Local energies for two electrons on a square pyramid

The bonds ⟨ij⟩ are 1–2, 1–4, 1–5, 2–3, 2–5, 3–4, 3–5, 4–5. An up and a down electron hop with amplitude −t, and have energy U on the same site and V on bonded sites. Enclose the lowest eigenvalue E₀ for
  (a) t = 1; U = −4; V = −2
  (b) t = 1; U = 4; V = −2
  (c) t = 2; U = −4; V = −1

Bounds are rounded outwards (lower ones down, upper ones up). Percentages come from the rounded numbers as printed.

(a) Let ψ depend on the particles' sites, in the order named. No off-diagonal element is positive, so by Perron–Frobenius some ground state is nonnegative and has every symmetry. Up to the site permutations (1 2 3 4) and (1 3), and exchanging the electrons, the amplitudes (with their weights) are ψ₁ on [1,1] (4), ψ₂ on [1,2] (8), ψ₃ on [1,3] (4), ψ₄ on [1,5] (8), ψ₅ on [5,5] (1). The weight w counts the configurations that share an amplitude. H is symmetric for the squared norm Σ wψ², and ⟨H⟩ = Σ wψ(Hψ)/Σ wψ². On the amplitudes, H acts as
  (Hψ)₁ = −4ψ₁ − 4ψ₂ − 2ψ₄
  (Hψ)₂ = −2ψ₁ − 2ψ₂ − 2ψ₃ − 2ψ₄
  (Hψ)₃ = −4ψ₂ − 2ψ₄
  (Hψ)₄ = −ψ₁ − 2ψ₂ − ψ₃ − 4ψ₄ − ψ₅
  (Hψ)₅ = −8ψ₄ − 4ψ₅
The row sums are −10, −8, −6, −9, −12, so E₀ ≥ −12 (Gershgorin).

For any positive ψ, the lowest level is a weighted average of the entry-by-entry ratios Hψ/ψ, as the overlap of ψ with that nonnegative ground state shows. So the least ratio is a lower bound (Barta), while ⟨H⟩ is an upper bound. ψ = (4, 3, 3, 4, 6) gives Hψ = (−36, −28, −20, −35, −56), with ratios of about −9, −9.33, −6.67, −8.75, −9.33. The least gives E₀ ≥ −28/3 ≥ −9.3334, and ⟨H⟩ = (−576 − 672 − 240 − 1120 − 336)/(64 + 72 + 36 + 128 + 36) = −184/21 ≤ −8.7619.

ψ = (6, 4, 3, 5, 8) gives Hψ = (−50, −36, −26, −45, −72), with ratios of about −8.33, −9, −8.67, −9, −9. The least gives E₀ ≥ −9, and ⟨H⟩ = (−1200 − 1152 − 312 − 1800 − 576)/(144 + 128 + 36 + 200 + 64) = −1260/143 ≤ −8.8111.

ψ = (45, 33, 25, 43, 71) gives Hψ = (−398, −292, −218, −379, −628), with ratios of about −8.84, −8.85, −8.72, −8.81, −8.85. The least gives E₀ ≥ −292/33 ≥ −8.8485, and ⟨H⟩ = (−71640 − 77088 − 21800 − 130376 − 44588)/(8100 + 8712 + 2500 + 14792 + 5041) ≤ −8.8259.

Hence −8.8485 ≤ E₀ ≤ −8.8259, a gap of 0.47% of the trial energy's depth below the best unsymmetrized configuration (at −4). Numerically (uncertified) E₀ ≈ −8.8261, so the lower bound has over 99% of the slack.

(b) Now
  (Hψ)₁ = 4ψ₁ − 4ψ₂ − 2ψ₄
  (Hψ)₂ = −2ψ₁ − 2ψ₂ − 2ψ₃ − 2ψ₄
  (Hψ)₃ = −4ψ₂ − 2ψ₄
  (Hψ)₄ = −ψ₁ − 2ψ₂ − ψ₃ − 4ψ₄ − ψ₅
  (Hψ)₅ = −8ψ₄ + 4ψ₅
The row sums are −2, −8, −6, −9, −4, so E₀ ≥ −9.

ψ = (3, 5, 5, 6, 5) gives Hψ = (−20, −38, −32, −47, −28), with ratios of about −6.67, −7.6, −6.4, −7.83, −5.6. The least gives E₀ ≥ −47/6 ≥ −7.8334, and ⟨H⟩ = (−240 − 1520 − 640 − 2256 − 140)/(36 + 200 + 100 + 288 + 25) = −436/59 ≤ −7.3898.

ψ = (5, 8, 7, 10, 7) gives Hψ = (−32, −60, −52, −75, −52), with ratios of about −6.4, −7.5, −7.43, −7.5, −7.43. The least gives E₀ ≥ −15/2 = −7.5, and ⟨H⟩ = (−640 − 3840 − 1456 − 6000 − 364)/(100 + 512 + 196 + 800 + 49) ≤ −7.4230.

ψ = (28, 49, 43, 62, 44) gives Hψ = (−208, −364, −320, −461, −320), with ratios of about −7.43, −7.43, −7.44, −7.44, −7.27. The least gives E₀ ≥ −320/43 ≥ −7.4419, and ⟨H⟩ = (−23296 − 142688 − 55040 − 228656 − 14080)/(3136 + 19208 + 7396 + 30752 + 1936) ≤ −7.4287.

Hence −7.4419 ≤ E₀ ≤ −7.4287, a gap of 0.24% of the trial energy's depth below the best unsymmetrized configuration (at −2). Numerically E₀ ≈ −7.4288, so the lower bound has over 99% of the slack.

(c) Now
  (Hψ)₁ = −4ψ₁ − 8ψ₂ − 4ψ₄
  (Hψ)₂ = −4ψ₁ − ψ₂ − 4ψ₃ − 4ψ₄
  (Hψ)₃ = −8ψ₂ − 4ψ₄
  (Hψ)₄ = −2ψ₁ − 4ψ₂ − 2ψ₃ − 5ψ₄ − 2ψ₅
  (Hψ)₅ = −16ψ₄ − 4ψ₅
The row sums are −16, −13, −12, −15, −20, so E₀ ≥ −20.

ψ = (4, 3, 3, 4, 6) gives Hψ = (−56, −47, −40, −58, −88), with ratios of about −14, −15.67, −13.33, −14.5, −14.67. The least gives E₀ ≥ −47/3 ≥ −15.6667, and ⟨H⟩ = (−896 − 1128 − 480 − 1856 − 528)/(64 + 72 + 36 + 128 + 36) = −611/42 ≤ −14.5476.

ψ = (11, 9, 8, 11, 17) gives Hψ = (−160, −129, −116, −163, −244), with ratios of about −14.55, −14.33, −14.5, −14.82, −14.35. The least gives E₀ ≥ −163/11 ≥ −14.8182, and ⟨H⟩ = (−7040 − 9288 − 3712 − 14344 − 4148)/(484 + 648 + 256 + 968 + 289) ≤ −14.5678.

ψ = (47, 38, 34, 48, 73) gives Hψ = (−684, −554, −496, −700, −1060), with ratios of about −14.55, −14.58, −14.59, −14.58, −14.52. The least gives E₀ ≥ −248/17 ≥ −14.5883, and ⟨H⟩ = (−128592 − 168416 − 67456 − 268800 − 77380)/(8836 + 11552 + 4624 + 18432 + 5329) ≤ −14.5704.

Hence −14.5883 ≤ E₀ ≤ −14.5704, a gap of 0.17% of the trial energy's depth below the best unsymmetrized configuration (at −4). Numerically E₀ ≈ −14.5705, so the lower bound has over 99% of the slack.